The vertical singlet–triplet gap of pyruvic acid, by partitioning

Pyruvic acid, C₃H₄O₃, has the SMILES CC(=O)C(=O)O, whose order numbers its heavy atoms. The conformer taken has these (x, y, z) in Å and their images under x → −x: C1 (0, 0.50, 1.42), C2 (0, −0.57, 0.35), O3 (0, −1.76, 0.57), C4 (0, −0.03, −1.10), O5 (0, 1.15, −1.36), O6 (0, −1.02, −2.01), H on C1 (0.88, 1.14, 1.31), H on C1 (0, 0.03, 2.40), H on O6 (0, −0.58, −2.88). Ĥ is the Coulomb Hamiltonian of 34 electrons (12 more are frozen) in 18 orbitals: 7a′² 8a′² 9a′² 10a′² 11a′² 12a′² 13a′² 14a′² 1a″² 15a′² 16a′² 2a″² 17a′² 18a′² 3a″² 4a″² 19a′² of Hartree–Fock (RHF) in cc-pVDZ, and the lowest of the 11 virtual combinations closest to the STO-3G space. Its rounded integrals define a finite-basis problem, not the continuum one. Energies are in mEh, with totals counted from E(RHF) = −340.558 Eh. The Fock levels are 7a′ −1487 (40% on O6), 8a′ −1419 (63% on O3), 9a′ −1387 (42% on O5), 10a′ −1037 (39% on C1), 11a′ −926 (28% on C4), 12a′ −781 (32% on O6), 13a′ −725 (49% on O5), 14a′ −708 (46% on O3), 1a″ −657 (34% on O6), 15a′ −639 (39% on O3), 16a′ −622 (38% on O6), 2a″ −602 (35% on C1), 17a′ −566 (41% on C1), 18a′ −518 (56% on O5), 3a″ −516 (48% on O3), 4a″ −499 (53% on O5), 19a′ −430 (44% on O3) and 5a″ 148 (30% on C2). Percentages are uncertified weights of orbitals on atoms and, below, of vectors in excitations i → a of the RHF determinant (only the largest are listed). The active orbitals are then relaxed to minimize the mean energy of the two states below (CASSCF), and keep their names.

Bound G = E(triplet) − E(singlet) between the lowest states of each spin in these orbitals (labels in Cs), from growing sets of perturbatively selected configurations. Bounds are rounded outwards. Widths are taken from the printed bounds; other table entries, intermediate steps and diagnostics use unrounded values.

As an exception, the bounds on G come from the printed bounds on the two energies. The Ritz bound U is rounded up.

Each set starts from the heaviest configuration in its spin's lowest state, as found by an untimed diagonalization. The kept configurations give a Ritz bound U, with residual r. Replacing Ĥ's block among the others by anything smaller gives a lower bound, as a small Schur complement. Two choices are a flat floor q, and a scaled diagonal U + κ(D − U), with D each configuration's mean energy. The best q and κ are found from that whole block, and proved by Cholesky factorizations. For small r, the scaled bound is usually about U − e₂/κ, where e₂ = Σr²/(D − U) is the second-order correction.

The singlet (106 ¹A′ states) starts from RHF's occupations. Its largest second-order terms are 15.1 (3a″² → 5a″²), 3.72 (3a″ → 5a″) and 3.59 (2a″ 3a″ → 5a″²). With a residual norm of 172.10 and q = 351, the flat bound is 181.18 − √(169.82² + 172.10²) > −60.7.
kept | ms | U | ‖r‖ | q | flat bound | e₂ | κ | scaled bound | state that limits κ
1 | 8 | 11.4 | 172 | 351 | −60.7 | 34.6 | 0.50 | −48.5 | 39% 18a′ 19a′ → 5a″²
3 | 4 | −7.3 | 144 | 352 | −60.3 | 20.6 | 0.51 | −46.7 | 39% 18a′ 19a′ → 5a″²
7 | 3 | −21.4 | 95.1 | 352 | −47.1 | 7.15 | 0.52 | −35.7 | 40% 18a′ 19a′ → 5a″²
15 | 4 | −26.3 | 62.5 | 488 | −34.4 | 2.50 | 0.53 | −31.3 | 34% 18a′² → 5a″²
28 | 4 | −28.27 | 28.4 | 546 | −29.74 | 0.539 | 0.59 | −29.21 | 18% 16a′ 18a′ → 5a″²
48 | 5 | −28.69 | 13.6 | 576 | −29.02 | 0.110 | 0.63 | −28.88 | 30% 13a′ 18a′ → 5a″²
With 28 kept, the scaled bound is 0.40 under the uncertified −28.815, and the flat one 0.93. Plain U − e₂ is no bound: with 1 kept it gives −23.2, above that −28.815.

The triplet (65 ³A″ states) starts from 19a′ → 5a″. Its largest second-order terms are 48.8 (18a′ → 5a″), 20.1 (15a′ → 5a″) and 6.94 (15a′ 3a″ → 5a″²). With a residual norm of 163.34 and q = 255, the flat bound is 218.60 − √(36.40² + 163.34²) ≈ 51.2.
kept | ms | U | ‖r‖ | q | flat bound | e₂ | κ | scaled bound | state that limits κ
1 | 4 | 182.3 | 163 | 255 | 51.2 | 91.3 | 0.26 | 59.7 | 30% 18a′ → 5a″
3 | 3 | 124.2 | 115 | 311 | 69.6 | 20.1 | 0.46 | 85.5 | 34% 14a′ → 5a″
5 | 3 | 116.0 | 96.6 | 319 | 75.8 | 13.3 | 0.49 | 90.2 | 29% 14a′ → 5a″
11 | 3 | 107.7 | 76.0 | 470 | 91.4 | 7.23 | 0.52 | 93.3 | 39% 4a″ 19a′ → 5a″²
18 | 3 | 102.2 | 53.8 | 523 | 94.7 | 2.97 | 0.53 | 96.2 | 39% 4a″ 19a′ → 5a″²
29 | 4 | 99.2 | 29.9 | 598 | 97.0 | 0.839 | 0.67 | 97.6 | 47% 14a′ 4a″ → 5a″²
With 18 kept, the scaled bound is 1.9 under the uncertified 98.109, and the flat one 3.4. Plain U − e₂ is no bound: with 3 kept it gives 104.1, above that 98.109. Ignoring the signs outside the kept 18, as Gershgorin's discs do, would cut κ from 0.53 to 0.14.

Factorizations show that no other symmetry of either spin in this space falls below its bound. Row by row, with the better lower bound, G lies in [48.3, 230.8], [92.8, 170.9], [111.6, 151.7], [119.6, 139.0], [124.47, 131.41] and [126.29, 128.08]. The last is [3.436, 3.486] eV, with a width of 1.4% of the uncertified |G| = 126.9 mEh. In this space the singlet is lower, as row 1 is the first to show.

Varying C2–C4 (moving its two sides rigidly), with new orbitals and about 45% kept:
C2–C4 | singlet | energy | triplet | energy | G
1.30 Å | ¹A′, 93% RHF's occupations | [13.00, 13.22] | ³A″, 75% 19a′ → 5a″ | [114.4, 116.8] | [101.18, 103.80]
1.55 Å | ¹A′, 94% RHF's occupations | [−28.88, −28.69] | ³A″, 73% 19a′ → 5a″ | [97.6, 99.2] | [126.29, 128.08]
1.80 Å | ¹A′, 94% RHF's occupations | [−2.57, −2.39] | ³A″, 69% 19a′ → 5a″ | [138.8, 140.0] | [141.19, 142.57]

So G rises at each step from 1.30 Å to 1.80 Å.